Zero-range trimers of two identical ⁴He bosons and one ⁶Li atom

Two identical ⁴He bosons and one ⁶Li atom are at rest in the continuum, with orbital angular momentum L = 0. Units are such that ħ²/2m = 1 and 2/3. The ⁴He–⁶Li and ⁴He–⁴He pairs have zero-range s-wave forces, which act only while the third particle's wave number q is below Λ = 1. The scattering length is a₁ = −50, −100, −1000, ∞, 5000, 200 or 40 for the first, with a₂ = −300. Enclose the trimers' energies E = −B.

Bounds and ranges are rounded outwards (lower ends down, upper ends up), with λ and each entry of Schur's maximum rounded up. Percentage excesses come from the printed bounds.

Counting levels. Below the dimer threshold, the number of levels under −B equals the number of eigenvalues above 1 of the Skorniakov–Ter-Martirosian kernel K(q, q′) on 0 < q < Λ (Birman–Schwinger). With k = ħ²/2m, a pair ij and its spectator l have kinetic energy κp² + νq², where κ = kᵢ + kⱼ and ν = kₗ + kᵢkⱼ/κ, and d(q) is the pair's inverse scattering amplitude. Passing a particle k from a pair κ to a pair κ′ contributes w/(π sin φ) times the Legendre function Q₀(z) = artanh(1/z), where sin φ = k/√(κκ′) and w counts the exchanges:
⁴He–⁶Li has κ = 5/3 and ν = 7/5, so d₁(q) = √((21/25)q² + (3/5)B) − 1/a₁;
⁴He–⁴He has κ = 2 and ν = 7/6, so d₂(q) = √((7/12)q² + (1/2)B) − 1/a₂;
w = 1 and sin φ ≈ 0.4000 give K₁₁ ≈ 0.7958 Q₀[((5/3)q² + (5/3)q′² + B)/((4/3)qq′)]/√(d₁(q) d₁(q′));
w = √2 and sin φ ≈ 0.5477 give K₁₂ ≈ 0.8219 Q₀[(2q² + (5/3)q′² + B)/(2qq′)]/√(d₁(q) d₂(q′)).
K is symmetric, and its other blocks vanish. These decimals are rounded, and everything is calculated from the unrounded κ, ν and sin φ.

Scale invariance. At B = 1/a = 0 and without the cut-off, each block multiplies q^(is − 1/2) by 2w sinh(φs)/[s sin 2φ cosh(πs/2)], with q measured in units of √κ. At s = 0 these form the matrix [1.1225, 1.7888; 1.7888, 0], whose top eigenvalue is at most λ = 2.437. It falls to 1 at s₀ ∈ [1.01314, 1.01315], so when every a is infinite there is an Efimov tower, with energy ratios tending to exp(2π/s₀) ≈ 493.6. Since Q₀ is positive and falls as B grows, Schur's test rules out levels below −B if d(q) ≥ λq√(ν/κ) for all q < Λ. Take a₁ = 40, where the threshold is at B ≈ 0.001042. The worst q is Λ, so B ≤ max of κ(λΛ√(ν/κ) + 1/a)² − νΛ², that is of 7.11 and 5.74.

Sharper tests. A trace of K² or K⁴ below 1 also excludes levels. For two-sided bounds, K is interpolated at n Gauss points on each of about 5 panels (more at shallower depths). Analyticity bounds the error in the Hilbert–Schmidt norm by a δ ∝ 3⁻ⁿ, and no eigenvalue moves by more. For the lowest level:
test | B ≥ | B ≤ | its excess over the best lower bound | time
Schur's test | – | 7.11 | 10497% | <0.01 s
tr K² < 1 | – | 0.109 | 62% | 0.05 s
tr K⁴ < 1 | – | 0.0722 | 7.6% | 0.06 s
n = 7, δ ≈ 0.078 | 0.030 | 0.099 | 48% | 0.09 s
n = 10, δ ≈ 0.0029 | 0.0661 | 0.0681 | 1.5% | 0.07 s
n = 14, δ ≈ 3.6×10⁻⁵ | 0.067083 | 0.067108 | 0.019% | 0.09 s
n = 19, δ ≈ 1.5×10⁻⁷ | 0.06709497 | 0.06709521 | 0.00036% | 0.2 s
At that level K's largest eigenvalues in size are about 1.000, −0.528, 0.189, −0.103 and 0.036; all but the 1 are slack in the traces. The leading eigenvector is 65% ⁴He–⁶Li and 35% ⁴He–⁴He. As the depth below threshold shrinks, the three highest eigenvalues rise (uncertified; the trace runs over all, unrounded):
depth | first | second | third | tr K²
7 | 0.0402 | 0.00014 | 6.5×10⁻⁷ | 0.002084
0.7 | 0.3676 | 0.0198 | 0.00121 | 0.1740
0.07 | 0.9850 | 0.1828 | 0.0337 | 1.286
0.007 | 1.507 | 0.4961 | 0.1490 | 3.218
0.0007 | 1.914 | 0.8363 | 0.3129 | 5.524
7×10⁻⁶ | 2.410 | 1.169 | 0.4714 | 8.689
7×10⁻⁸ | 2.510 | 1.216 | 0.4925 | 9.333

The spectrum, with n = 19 (14 for the last column) and up to five levels. Depths are measured from the threshold.
a₁ | threshold B | depths of the levels | any other is shallower than
−50 | 0 | [0.04897, 0.04898] | 1×10⁻⁹
−100 | 0 | [0.05273, 0.05274] | 1×10⁻⁹
−1000 | 0 | [0.05624, 0.05625]; [6.451×10⁻⁵, 6.452×10⁻⁵] | 1×10⁻⁹
∞ | 0 | [0.05664, 0.05665]; [8.188×10⁻⁵, 8.189×10⁻⁵] | 1×10⁻⁹
5000 | 6.667×10⁻⁸ | [0.05672, 0.05673]; [8.550×10⁻⁵, 8.551×10⁻⁵]; [3.706×10⁻⁸, 3.707×10⁻⁸] | 1×10⁻⁹
200 | 4.167×10⁻⁵ | [0.05861, 0.05862]; [0.0001546, 0.0001547] | 4×10⁻⁹
40 | 0.001042 | [0.06605, 0.06606]; [0.0001641, 0.0001642] | 1×10⁻⁷
At a₁ = −50, −100 and −1000 the trimer is Borromean, as no pair binds.